Saturation field of competing exchange on a bond-depleted body-centred cubic lattice, J = (1, 1, −1)

Spins 1/2 sit on an infinite body-centred cubic lattice with 1/4 of its bonds removed. Its 3D cell has six sites (A1 to A3, B1 to B3), and B2(0,0,−1) is B2 shifted by (0,0,−1) cells. Each cell's 18 bonds form three symmetry classes:
class 1, J₁ = 1: A1–B1, A1–B2, A2–B1, A2–B3, A3–B2(0,0,−1), A3–B3 (making chains)
class 2, J₂ = 1: A1–B1(−1,0,0), A1–B2(0,−1,0), A2–B1(−1,0,0), A2–B3(1,1,0), A3–B2(0,−1,−1), A3–B3(1,1,0) (making chains)
class 3, J₃ = −1: A1–B3, A1–B3(0,0,1), A2–B2, A2–B2(0,0,−1), A3–B1, A3–B1(0,0,−1) (making chains)
H = Σ J Sᵢ·Sⱼ − h Σ Sᶻᵢ counts each bond once, with ħ = 1. Bound h*, the least h at which the fully polarized state is a ground state.

Bounds are rounded outwards (lower ones down, upper ones up). Gaps come from the printed bounds.

Let p₁, p₂, p₃ average the singlet projector Π = 1/4 − S·S by class, and n average ν = 1/2 − Sᶻ. A cell's energy exceeds the polarized state's by −6p₁ − 6p₂ + 6p₃ + 6hn. Since 0 ≤ Πᵢⱼ ≤ νᵢ + νⱼ, and the antiferromagnetic couplings sum to 4 at A1 and 4 at B1, h* ≤ 4.

Give a magnon, or one flipped spin, the amplitudes u = 1, 0, −1, −1, 0, 1 on A1, A2, A3, B1, B2, B3 in every cell. A bond's Π is then (Δu)²/2, and by class Σ(Δu)² is 4 × 1² + 2 × 2² = 12, 4 × 1² + 2 × 2² = 12 and 0. So h* ≥ (12 + 12)/(2 × 4) = 3.

This optimized state lies below the polarized one for h under its entry, by interval arithmetic.
state | h* ≥
one magnon, with Bloch phases (0°, 0°, 61°) per cell | 3.151
A search for compact bound states of two, three or four magnons found none that beats one magnon.

Spread the coefficients of −6p₁ − 6p₂ + 6p₃ + 6hn over a cluster to make an operator W, perhaps with added terms whose weights cancel over equivalent places. If W ≥ 0, then summing its symmetry copies shows that no state lies below the polarized one, so h* ≤ h. Here is one of 12 clusters tried with tuned weights, the best trade-off of bound and simplicity in its size range:
I, B1 with two of its six neighbours and three further sites: B1, A1, A2, B1(−1,0,0), B2, B3
The table has the best h at which a search by Newton's method certified each, to 0.001, with the number of free weights in brackets.
cluster | sites | equal weights | tuned weights | added pair terms | added three-site terms | gap relative to 3.151 | seconds
I | 6 | 5.087 | 3.152 (3) | 3.152 (5) | 3.152 (6) | 0.032% | 1

At h = 3.16, number the sites of I from 1 to 6 and share out these weights evenly:
Π, class 1, total −6: −2 over 1–2, 1–3; −4 over 2–5, 3–6
Π, class 2, total −6: −6 over 2–4, 3–4
Π, class 3, total 6: 6 over 2–6, 3–5
ν, A sites, total 9.48: 9.48 over 2, 3
ν, B sites, total 9.48: 1.68 over 1; 4.9 over 4; 2.9 over 5, 6
With 1 to 6 flipped spins, W's lowest levels are 0.0024, 0.40, 1.8, 4.1, 9.6, 19. Interval Cholesky factorization proves W ≥ 0.0023 outside the polarized state, where it vanishes, so h* ≤ 3.16. The table's 3.152 comes from a separate certificate at that h, with the weights tuned to seven decimals.

The best upper bound is the table's entry for I with tuned weights, whose certificate isn't printed. So 3.151 ≤ h* ≤ 3.152. The two sides are only 0.001 apart.